Quantum Max Cut on a triangulated polyhedron with 12 vertices

On 12 qubits, hᵢⱼ = (1 − SWAPᵢⱼ)/2 projects on a singlet. Bound the top eigenvalue λ of Σ hᵢⱼ over the 30 edges 1–2, 1–3, 1–4, 2–3, 2–4, 2–10, 2–12, 3–4, 3–5, 3–8, 3–12, 4–5, 4–7, 4–10, 5–6, 5–7, 5–8, 6–7, 6–8, 7–8, 7–9, 7–10, 8–9, 8–12, 9–10, 9–11, 9–12, 10–11, 10–12, 11–12.

Bounds are rounded outwards (lower ones down, upper ones up). Percentages come from the printed bounds, and the share of λ that the matching achieves is rounded down.

Any state's score bounds λ from below. A maximum cut, {1,2,5,7,8,11,12} | {3,4,6,9,10}, misses 1–2, 2–12, 3–4, 4–10, 5–7, 5–8, 7–8, 8–12, 9–10, 11–12, and scores 20/2 as a product state. Singlets on the matching 1–2, 3–8, 4–7, 5–6, 9–11, 10–12 leave 1/4 on the other edges, and score 6 + 24/4 = 12.

From above, a star of d edges has Σh ≤ (d+1)/2, so the positive parts of 2⟨h⟩ − 1 form a fractional matching. Its dual, yᵢ + yⱼ ≥ 1 with y = 1/2 on every vertex, gives λ ≤ (30 + 6)/2 = 18.

Squares of Hermitian operators are nonnegative, and expand by h² = h and {hᵢⱼ, hᵢₖ} = (hᵢⱼ + hᵢₖ − hⱼₖ)/2. Images are under the 6 symmetries generated by (3 4)(7 8)(10 12) and (1 6 11)(2 5 9)(3 7 12 4 8 10).
  (5 − 3(h₁,₂ + h₁,₃ + h₁,₄))² = 25 − 12(h₁,₂ + h₁,₃ + h₁,₄) − 4.5(h₂,₃ + h₂,₄ + h₃,₄), weight 10, 3 images
  (5 − 2(h₁,₂ + h₂,₃ + h₂,₄ + h₂,₁₀ + h₂,₁₂))² = 25 − 8(h₁,₂ + h₂,₃ + h₂,₄ + h₂,₁₀ + h₂,₁₂) − 2(h₁,₃ + h₁,₄ + h₁,₁₀ + h₁,₁₂ + h₃,₄ + h₃,₁₀ + h₃,₁₂ + h₄,₁₀ + h₄,₁₂ + h₁₀,₁₂), weight 15, 3 images
  (7 − 3(h₁,₃ + h₃,₅) − 2(h₂,₃ + h₃,₄ + h₃,₈ + h₃,₁₂))² ≤ 49 − 16.5(h₁,₃ + h₃,₅) − 12(h₂,₃ + h₃,₄ + h₃,₈ + h₃,₁₂) − 3(h₁,₂ + h₁,₄ + h₄,₅ + h₅,₈) − 2(h₂,₄ + h₂,₁₂ + h₈,₁₂) (non-edges dropped), weight 7, 6 images
  (3 − 2(h₂,₁₀ + h₂,₁₂ + h₁₀,₁₂))² = 9 − 6(h₂,₁₀ + h₂,₁₂ + h₁₀,₁₂), weight 2, 3 images
  (3 − 2(h₃,₈ + h₃,₁₂ + h₈,₁₂))² = 9 − 6(h₃,₈ + h₃,₁₂ + h₈,₁₂), weight 12, 2 images
The weighted sum is ≥ 0, with constant 3×10×25 + 3×15×25 + 6×7×49 + 3×2×9 + 2×12×9 = 4203. Dropping non-edges, each coefficient of −h should reach 284:
  1–2, 5–6, 9–11: 10×12 + 15×8 + 2×7×3 = 282, short by 2 each
  1–3, 1–4, 6–7, 6–8, 10–11, 11–12: 10×12 + 15×2 + 7×16.5 + 7×3 = 286.5
  2–3, 2–4, 5–7, 5–8, 9–10, 9–12: 10×4.5 + 15×8 + 7×12 + 7×2 + 7×3 = 284
  2–10, 2–12, 3–5, 4–5, 7–9, 8–9: 15×8 + 7×2 + 7×16.5 + 7×3 + 2×6 = 282.5, short by 1.5 each
  3–4, 7–8, 10–12: 10×4.5 + 2×15×2 + 2×7×12 + 2×6 = 285
  3–8, 3–12, 4–7, 4–10, 7–10, 8–12: 15×2 + 2×7×12 + 7×2 + 12×6 = 284
Since h ≤ 1, λ ≤ (4203 + 15)/284 < 14.8522.

Diagonalization certifies 13.3938 ≤ λ ≤ 13.3939. Measured from the lower end, the stars are 34% off and these squares 11%. At level k of a hierarchy, a semidefinite program finds the best sum of squares of degree-k polynomials in Paulis or swaps:
  Pauli level 1 (14 moments): λ ≤ 16.5001, 23% off
  swap level 1 (278 moments, 0.2 s): λ ≤ 13.6902, 2.2% off
  Pauli level 2 (278 moments, 0.5 s): λ ≤ 13.6041, 1.6% off

Uncertified ⟨h⟩ at swap level 1 (in brackets, the top eigenstate), for one edge of each symmetry class: 0.57 (0.51) on 1–2, 0.58 (0.60) on 1–3, 0.29 (0.25) on 2–3, 0.57 (0.60) on 2–10, 0.22 (0.17) on 3–4, 0.46 (0.44) on 3–8.

Total spin 6 scores 0. For each lower total spin S, the top eigenvalue, and its bound from swap level 1 with ⟨hS²⟩ = S(S+1)⟨h⟩ imposed:
  S = 5, irrep [11,1], dimension 12 − 1 = 11: 4; bound 4.200
  S = 4, irrep [10,2], dimension 66 − 12 = 54: 7.478; bound 7.706
  S = 3, irrep [9,3], dimension 220 − 66 = 154: 9.913; bound 10.309
  S = 2, irrep [8,4], dimension 495 − 220 = 275: 11.691; bound 12.107
  S = 1, irrep [7,5], dimension 792 − 495 = 297: 12.725; bound 13.205
  S = 0, irrep [6,6], dimension 924 − 792 = 132: 13.394; bound 13.684
Only S = 0 has a bound reaching λ.

By the printed squares alone, the matching achieves 12/14.8522 ≥ 80.7% of λ.